First stop band for sound in a laminate of four layers

Longitudinal waves cross an infinite laminate of period 1, obeying −(p u′)′ = λ w u with λ = (2πν)². Its layers have thicknesses d = 0.2, 0.3, 0.3 and 0.2, moduli p = 5, 20, 50 and 20, and densities w = 8, 3, 8 and 8. Bound the frequencies ν₁ and ν₂ at the edges of the first gap.

Bounds are rounded outwards (lower ones down, upper ones up). Percentages come from the printed numbers, and those after “at least” are rounded down.

The edges are the two lowest antiperiodic eigenvalues λⱼ = 1/xⱼ, and by Hadamard's theorem the period's transfer matrix has (2 + tr T)/4 = Π(1 − λxⱼ). A layer with r = d/p, m = wd and φ² = λrm multiplies (u, pu′) by [[cos φ, r sin φ/φ], [−λm sin φ/φ, cos φ]]. The running product T is a power series with exact rational coefficients, shown here cut short and rounded:

through layer | r | m | T₁₁ | T₁₂ | T₂₁ | T₂₂
1 | 0.04 | 1.6 | 1 − 0.032λ + 0.00017067λ² | 0.04 − 0.00042667λ | −1.6λ + 0.017067λ² | 1 − 0.032λ + 0.00017067λ²
2 | 0.015 | 0.9 | 1 − 0.06275λ + 0.00070426λ² | 0.055 − 0.0012104λ | −2.5λ + 0.058692λ² | 1 − 0.07475λ + 0.00085926λ²
3 | 0.006 | 2.4 | 1 − 0.08495λ + 0.0015529λ² | 0.061 − 0.0020693λ | −4.9λ + 0.23305λ² | 1 − 0.21395λ + 0.0046279λ²
4 | 0.01 | 1.6 | 1 − 0.14195λ + 0.0047043λ² | 0.071 − 0.0047235λ | −6.5λ + 0.41244λ² | 1 − 0.31955λ + 0.0099213λ²

The full, unrounded product has
(2 + tr T)/4 ≈ 1 − 0.115375 λ + 0.003656410 λ² − 4.614957×10⁻⁵ λ³ + 3.122409×10⁻⁷ λ⁴ − 1.314855×10⁻⁹ λ⁵ + …

The xⱼ are the Green's operator's eigenvalues, all positive, and Newton's identities give its traces sₙ = Σ xⱼⁿ:
s₁ = Σr Σm/4 = 0.071×6.5/4 = 0.115375
s₂ ≈ 0.115375 s₁ − 0.003656410 × 2 ≈ 0.005998571
s₃ ≈ 0.115375 s₂ − 0.003656410 s₁ + 4.614957×10⁻⁵ × 3 ≈ 0.0004086755
s₄ ≈ 0.115375 s₃ − 0.003656410 s₂ + 4.614957×10⁻⁵ s₁ − 3.122409×10⁻⁷ × 4 ≈ 2.929324×10⁻⁵
s₅ ≈ 0.115375 s₄ − 0.003656410 s₃ + 4.614957×10⁻⁵ s₂ − 3.122409×10⁻⁷ s₁ + 1.314855×10⁻⁹ × 5 ≈ 2.132803×10⁻⁶

Since x₁ ≤ s₁, ν₁ ≥ 0.468 (Lyapunov, Krein). The ratio sₙ/sₙ₋₁ bounds x₁ from below, being a weighted mean of the xⱼ. Likewise the roots of (s₃ − xs₂)(s₅ − xs₄) = (s₄ − xs₃)² are Ritz values, and bound x₁ and x₂ from below. From these s₂ to s₅, x² − 0.0945011x + 0.00155488 ≈ 0, so x₁ ≥ 0.073283 and x₂ ≥ 0.0212. Each leaves less of s₅ for the other: x₁⁵ + x₂⁵ ≤ s₅, with x₂ ≤ x₁, gives x₁ ≤ 0.073387 and x₂ ≤ 0.0287. The exact traces confirm all four. Without rounding, in terms of ν = 1/(2π√x), and ending at other traces, against a true gap of about 0.44173 (uncertified, from the roots of 2 + tr T):

last trace | ν₁ | ν₂ | share of the gap proved
1 | ≥ 0.468 | ≥ 0.662 | none
2 | [0.571, 0.698] | ≥ 0.680 | none
3 | [0.584, 0.610] | ≥ 0.748 | 31.2%
4 | [0.5868, 0.5918] | [0.825, 1.534] | 52.8%
5 | [0.58750, 0.58792] | [0.941, 1.093] | 79.9%
6 | [0.587596, 0.587623] | [1.005, 1.040] | 94.5%
7 | [0.5876031, 0.5876048] | [1.0244, 1.0313] | 98.9%
8 | [0.5876035, 0.5876037] | [1.0284, 1.0297] | 99.8%
9 | [0.5876035, 0.5876037] | [1.02915, 1.02941] | 99.96%

Nine traces take 20 ms and forbid 0.5876037 < ν < 1.02915, a band 55% as wide as its central frequency. By their upper bounds, the two edges supply at least 63% and 20% of s₁, and 96% and 3.3% of s₃. The travel time is Σ√(rm) ≈ 0.2530 + 0.1162 + 0.1200 + 0.1265, so Bragg's condition gives ν ≈ 0.812, inside the gap.